Solvable potentials from below for a cosh-type well on the line

(a) A particle on the line has H = −d²/dx² + V with V = (1/4) cosh²x − 4 sech²x (ħ²/2m = 1). E₀ < E₁ < … are its levels among even states. Bound the first levels from below, each by its own solvable potential, and enclose the spacing E₁ − E₀.
(b) As in (a), with V = cosh²x − 4 sech²x.
(c) As in (a), with V = 2 cosh²x − 4 sech²x.

Bounds are rounded outwards (lower ones down, upper ones up). Percentages and bounds on E₁ − E₀ come from the rounded numbers as printed.

(a) Put y = sech²x ∈ (0, 1], so that y′ = −2y tanh x, tanh²x = 1 − y and V = 1/(4y) − 4y.

By the min–max principle, V ≥ V₀ + C everywhere puts each level at least C above the matching level of V₀. The best V₀ can differ for each n.

Level n = 0. The Pöschl–Teller potential V₀ = −40y/9 has levels eₙ = −(5/3 − 2n)² for n < 5/6, and a continuum from 0. Since
  y(V − V₀ − 2/3) = 1/4 − 2y/3 + 4y²/9 = (4/9)(y − 3/4)² ≥ 0
min–max gives E₀ ≥ −25/9 + 2/3 = −19/9.

Level n = 1. The Pöschl–Teller potential V₀ = −12y has levels eₙ = −(3 − 2n)² for n < 3/2, and a continuum from 0. Since
  y(V − V₀ − 14/5) = 1/4 − 14y/5 + 8y² = 8(y − 7/40)² + 1/200 ≥ 0
min–max gives E₁ ≥ −1 + 14/5 = 9/5.

Level n = 2. The Pöschl–Teller potential V₀ = −30y has levels eₙ = −(5 − 2n)² for n < 5/2, and a continuum from 0. Since
  y(V − V₀ − 5) = 1/4 − 5y + 26y² = 25(y − 1/10)² + y² ≥ 0
min–max gives E₂ ≥ −1 + 5 = 4.

Upper bounds. The eigenvalues of H on any two-dimensional subspace, its Ritz values, lie above E₀ and E₁ in turn. Take φ = (sech x)^(3/2) and the orthogonal χ = (y − 3/4)φ. Matrix elements are taken as (g, Hh) = ∫(g′h′ + Vgh). Averaging over the normalized φ², ⟨yⁿ⁺¹⟩/⟨yⁿ⟩ = (2n + 3)/(2(n + 2)), so ⟨1/y⟩ = 2, ⟨y⟩ = 3/4, ⟨y²⟩ = 5/8 and ⟨y³⟩ = 35/64. Then
  (φ, Hφ) = ⟨1/(4y) + 9/4 − 25y/4⟩ = 1/2 + 9/4 − 75/16 = −31/16
  (φ, Hχ) = ⟨−3/(16y) − 23/16 + 159y/16 − 37y²/4⟩ = −3/8 − 23/16 + 477/64 − 185/32 = −9/64
  (χ, Hχ) = ⟨9/(64y) + 57/64 − 713y/64 + 209y²/8 − 65y³/4⟩ = 9/32 + 57/64 − 2139/256 + 1045/64 − 2275/256 = 33/128
  ‖χ‖² = ⟨9/16 − 3y/2 + y²⟩ = 9/16 − 9/8 + 5/8 = 1/16
The Ritz values solve (E + 31/16)(E − 33/8) = 81/256, so E₀ ≤ 35/32 − √((97/32)² + 81/256) = 35/32 − √9733/32 < −1.989 and E₁ ≤ 35/32 + √((97/32)² + 81/256) = 35/32 + √9733/32 < 4.177.

So −2.112 ≤ E₀ ≤ −1.989 and 1.800 ≤ E₁ ≤ 4.177, which gives 3.789 ≤ E₁ − E₀ ≤ 6.289. Numerically (not certified) the levels are −2.0387, 3.3339 and 8.9678, so the lower bounds −2.112, 1.800 and 4.000 miss by 1.4%, 29% and 92% of the first spacing.

(b) Put y = sech²x ∈ (0, 1], so that y′ = −2y tanh x, tanh²x = 1 − y and V = 1/y − 4y.

Level n = 0. The Pöschl–Teller potential V₀ = −6y has levels eₙ = −(2 − 2n)² for n < 1, and a continuum from 0. Since
  y(V − V₀ − 113/40) = 1 − 113y/40 + 2y² = 2(y − 113/160)² + 31/12800 ≥ 0
min–max gives E₀ ≥ −4 + 113/40 = −47/40.

Level n = 1. The Pöschl–Teller potential V₀ = −12y has levels eₙ = −(3 − 2n)² for n < 3/2, and a continuum from 0. Since
  y(V − V₀ − 28/5) = 1 − 28y/5 + 8y² = 8(y − 7/20)² + 1/50 ≥ 0
min–max gives E₁ ≥ −1 + 28/5 = 23/5.

Level n = 2. The Pöschl–Teller potential V₀ = −30y has levels eₙ = −(5 − 2n)² for n < 5/2, and a continuum from 0. Since
  y(V − V₀ − 10) = 1 − 10y + 26y² = 25(y − 1/5)² + y² ≥ 0
min–max gives E₂ ≥ −1 + 10 = 9.

Upper bounds. Take φ = sech²x and the orthogonal χ = (y − 4/5)φ. Averaging over the normalized φ², ⟨yⁿ⁺¹⟩/⟨yⁿ⟩ = 2(n + 2)/(2n + 5), so ⟨1/y⟩ = 3/2, ⟨y⟩ = 4/5, ⟨y²⟩ = 24/35 and ⟨y³⟩ = 64/105. Then
  (φ, Hφ) = ⟨1/y + 4 − 8y⟩ = 3/2 + 4 − 32/5 = −9/10
  (φ, Hχ) = ⟨−4/(5y) − 11/5 + 72y/5 − 12y²⟩ = −6/5 − 11/5 + 288/25 − 288/35 = −19/175
  (χ, Hχ) = ⟨16/(25y) + 24/25 − 423y/25 + 176y²/5 − 20y³⟩ = 24/25 + 24/25 − 1692/125 + 4224/175 − 256/21 = 124/375
  ‖χ‖² = ⟨16/25 − 8y/5 + y²⟩ = 16/25 − 32/25 + 24/35 = 8/175
The Ritz values solve (E + 9/10)(E − 217/30) = 361/1400, so E₀ ≤ 19/6 − √((61/15)² + 361/1400) < −0.93 and E₁ ≤ 19/6 + √((61/15)² + 361/1400) < 7.27.

So −1.18 ≤ E₀ ≤ −0.93 and 4.60 ≤ E₁ ≤ 7.27, which gives 5.53 ≤ E₁ − E₀ ≤ 8.45. Numerically (not certified) the levels are −0.984, 6.540 and 14.994, so the lower bounds −1.18, 4.60 and 9.00 miss by 2.6%, 26% and 80% of the first spacing.

(c) Put y = sech²x ∈ (0, 1], so that y′ = −2y tanh x, tanh²x = 1 − y and V = 2/y − 4y.

Level n = 0. The Pöschl–Teller potential V₀ = −117y/16 has levels eₙ = −(9/4 − 2n)² for n < 9/8, and a continuum from 0. Since
  y(V − V₀ − 41/8) = 2 − 41y/8 + 53y²/16 = (53/16)(y − 41/53)² + 15/848 ≥ 0
min–max gives E₀ ≥ −81/16 + 41/8 = 1/16.

Level n = 1. The Pöschl–Teller potential V₀ = −20y has levels eₙ = −(4 − 2n)² for n < 2, and a continuum from 0. Since
  y(V − V₀ − 56/5) = 2 − 56y/5 + 16y² = 16(y − 7/20)² + 1/25 ≥ 0
min–max gives E₁ ≥ −4 + 56/5 = 36/5.

Level n = 2. The Pöschl–Teller potential V₀ = −42y has levels eₙ = −(6 − 2n)² for n < 3, and a continuum from 0. Since
  y(V − V₀ − 52/3) = 2 − 52y/3 + 38y² = 38(y − 13/57)² + 4/171 ≥ 0
min–max gives E₂ ≥ −4 + 52/3 = 40/3.

Upper bounds. Take φ = (sech x)^(5/2) and the orthogonal χ = (y − 5/6)φ. Averaging over the normalized φ², ⟨yⁿ⁺¹⟩/⟨yⁿ⟩ = (2n + 5)/(2(n + 3)), so ⟨1/y⟩ = 4/3, ⟨y⟩ = 5/6, ⟨y²⟩ = 35/48 and ⟨y³⟩ = 21/32. Then
  (φ, Hφ) = ⟨2/y + 25/4 − 41y/4⟩ = 8/3 + 25/4 − 205/24 = 3/8
  (φ, Hχ) = ⟨−5/(3y) − 77/24 + 475y/24 − 61y²/4⟩ = −20/9 − 77/24 + 2375/144 − 2135/192 = −11/192
  (χ, Hχ) = ⟨25/(18y) + 145/144 − 3437y/144 + 137y²/3 − 97y³/4⟩ = 50/27 + 145/144 − 17185/864 + 4795/144 − 2037/128 = 407/1152
  ‖χ‖² = ⟨25/36 − 5y/3 + y²⟩ = 25/36 − 25/18 + 35/48 = 5/144
The Ritz values solve (E − 3/8)(E − 407/40) = 121/1280, so E₀ ≤ 211/40 − √((49/10)² + 121/1280) < 0.37 and E₁ ≤ 211/40 + √((49/10)² + 121/1280) < 10.19.

So 0.06 ≤ E₀ ≤ 0.37 and 7.20 ≤ E₁ ≤ 10.19, which gives 6.83 ≤ E₁ − E₀ ≤ 10.13. Numerically (not certified) the levels are 0.321, 9.551 and 20.082, so the lower bounds 0.06, 7.20 and 13.33 miss by 2.8%, 25% and 73% of the first spacing.